Gap of a frustration-free condensate with 4 modes

N bosons with annihilators a, b, c, d have the Hamiltonian H/N, where H = B₁†B₁ + B₂†B₂ + B₃†B₃ + B₄†B₄ + B₅†B₅ + B₆†B₆ + B₇†B₇ and
B₁ = a² − 4b²
B₂ = ab − 2b²
B₃ = ac − ad
B₄ = ac − 2bc
B₅ = bc − bd
B₆ = c² − cd
B₇ = c² − d²
Bound the least nonzero level Δ as N → ∞.

All bounds are rounded outwards (lower ones down, upper ones up).

H is a sum of positive terms hᵢⱼ, one for each pair of particles. On monomials in the creation operators it acts by differentiation, and is an integer matrix. It conserves n(c) + n(d). Two particles: H = [[2,0,−8], [0,1,−4], [−8,−2,40]] on a²,ab,b²; H = [[2,−1,−2,0], [−1,1,0,0], [−2,0,5,−1], [0,0,−1,1]] on ac,ad,bc,bd; H = [[4,−1,−2], [−2,1,0], [−2,0,2]] on c²,cd,d². So a pair term has norm at most 41.804.

Upper bounds. A condensate φ on which every B vanishes has zero energy. Move one boson to an eigenvector of the weighted sum of ∇B∇Bᵀ/|φ|². That state is an eigenstate of H/N up to an error of order 1/√N, so each nonzero eigenvalue x is at least Δ. A search for condensates with low x gave these examples. By amplitudes a:b:c:d,
2:1:0:0 has [[17,−34,0,0], [−34,68,0,0], [0,0,5,−5], [0,0,−5,5]]/5, x²(x − 2)(x − 17) = 0, so Δ ≤ 2.
0:0:1:1 has [[1,−2,0,0], [−2,4,0,0], [0,0,5,−5], [0,0,−5,5]]/2, x²(2x − 5)(x − 5) = 0, so Δ ≤ 5/2.
12:6:1:1 has [[613,−1226,0,0], [−1226,2452,0,0], [0,0,185,−185], [0,0,−185,185]]/182, x²(91x − 185)(182x − 3065) = 0, so Δ ≤ 185/91.
2:1:1:1 has [[18,−36,0,0], [−36,72,0,0], [0,0,10,−10], [0,0,−10,10]]/7, x²(7x − 20)(7x − 90) = 0, so Δ ≤ 20/7.
2:1:2:2 has [[21,−42,0,0], [−42,84,0,0], [0,0,25,−25], [0,0,−25,25]]/13, x²(13x − 50)(13x − 105) = 0, so Δ ≤ 50/13.

Lower bounds. H² sums products of pair terms that coincide (≥ 0), share one particle (T) or are disjoint (R ≥ 0). If T + tR ≥ κH for n particles and some fixed t, averaging over the n-subsets of N particles gives T + tR(n − 3)/(N − 3) ≥ κH(N − 2)/(n − 2). For large N the left side is at most H², so Δ ≥ κ/(n − 2). For n = 3, κ is the least generalized eigenvalue away from the zero mode. On the classes of connected states on which H acts:
a³,a²b,ab²,b³: H = [[6,0,−8,0], [0,4,−4,−24], [−24,−4,42,−12], [0,−8,−4,120]], T = [[24,0,−48,96], [0,138,44,−1920], [−144,44,330,−1356], [96,−640,−452,9624]], 6κ³ − 531κ² + 3969κ − 3860 = 0, κ = 1.146
a²c,a²d,abc,abd,b²c,b²d: H = [[6,−2,−2,0,−8,0], [−2,4,0,0,0,−8], [−4,0,8,−2,−8,0], [0,0,−2,3,0,−4], [−8,0,−4,0,50,−2], [0,−8,0,−2,−2,42]], T = [[26,−14,2,2,−96,32], [−14,12,2,0,32,−32], [4,4,60,−13,−240,20], [4,0,−13,8,20,−16], [−96,32,−120,10,868,−172], [32,−32,10,−8,−172,164]], (κ − 2)(636κ⁴ − 17304κ³ + 110723κ² − 217742κ + 79723) = 0, κ = 0.4706
ac²,acd,ad²,bc²,bcd,bd²: H = [[8,−2,−2,−4,0,0], [−4,4,−2,0,−2,0], [−2,−1,4,0,0,0], [−4,0,0,14,−2,−2], [0,−2,0,−4,7,−2], [0,0,0,−2,−1,4]], T = [[52,−14,−8,−60,10,8], [−28,16,−6,20,−8,0], [−8,−3,10,8,0,0], [−60,10,8,142,−29,−20], [20,−8,0,−58,28,−6], [8,0,0,−20,−3,10]], (5κ² − 33κ + 51)(10κ³ − 143κ² + 356κ − 15) = 0, κ = 0.04287
c³,c²d,cd²,d³: H = [[12,−2,−2,0], [−6,6,−2,−6], [−6,−2,4,0], [0,−2,0,6]], T = [[102,−22,−16,12], [−66,36,−2,−36], [−48,−2,18,0], [12,−12,0,24]], 3κ³ − 48κ² + 225κ − 320 = 0, κ = 2.818
So Δ ≥ 0.0428.
For n = 4, t = 1, κ is the least generalized eigenvalue away from the zero mode. On the classes of connected states on which H acts:
a⁴,a³b,a²b²,ab³,b⁴: H = [[12,0,−8,0,0], [0,9,−4,−24,0], [−48,−6,46,−12,−48], [0,−24,−8,123,−24], [0,0,−8,−6,240]], T + R = [[120,0,−128,96,384], [0,450,72,−2112,768], [−768,108,1228,−1152,−11424], [384,−2112,−768,10902,−7344], [384,192,−1904,−1836,48096]], κ = 3.5406
the 8 states connected to a³c: κ = 2.4251
the 9 states connected to a²c²: κ = 1.5258
the 8 states connected to ac³: (44κ³ − 1277κ² + 11714κ − 34320)(967κ⁴ − 49366κ³ + 782072κ² − 4251000κ + 5427280) = 0, κ = 1.8168
c⁴,c³d,c²d²,cd³,d⁴: H = [[24,−3,−2,0,0], [−12,15,−4,−6,0], [−12,−6,10,−3,−12], [0,−6,−2,9,0], [0,0,−2,0,12]], T + R = [[504,−90,−44,24,24], [−360,246,−48,−96,48], [−264,−72,136,−18,−192], [96,−96,−12,90,0], [24,12,−32,0,120]], 19κ⁴ − 1010κ³ + 18792κ² − 145512κ + 399056 = 0, κ = 7.1042
So Δ ≥ 0.762.

Lower bounds on Δ as n grows. Knabe's version uses only the n-particle gap ε and the pair term's norm, and the other columns are κ/(n − 2):
n | largest matrix | gap ε of H ≥ | Knabe (ε − 41.804)/(n − 2) | t = 0 | t = 1 | t = 100 | seconds
3 | 6 | 2.653 | none | 0.0428 | 0.0428 | 0.0428 | 0.05
4 | 9 | 5.236 | none | 0.474 | 0.762 | 2 | 0.06
5 | 12 | 8 | none | 0.671 | 1.16 | 2 | 0.07
7 | 20 | 12 | none | 0.890 | 1.72 | 2 | 0.1
10 | 36 | 18 | none | 1.06 | 2 | 2 | 0.2
15 | 72 | 28 | none | 1.20 | 2 | 2 | 1
25 | 182 | 47.99 | 0.268 | 1.31 | 1.99999 | 1.99999 | 2

So Δ = 2 exactly. A worst state (uncertified) at n = 25, t = 100 has mean composition 77:19:2:2%, against 80:20:0:0% for the best condensate above.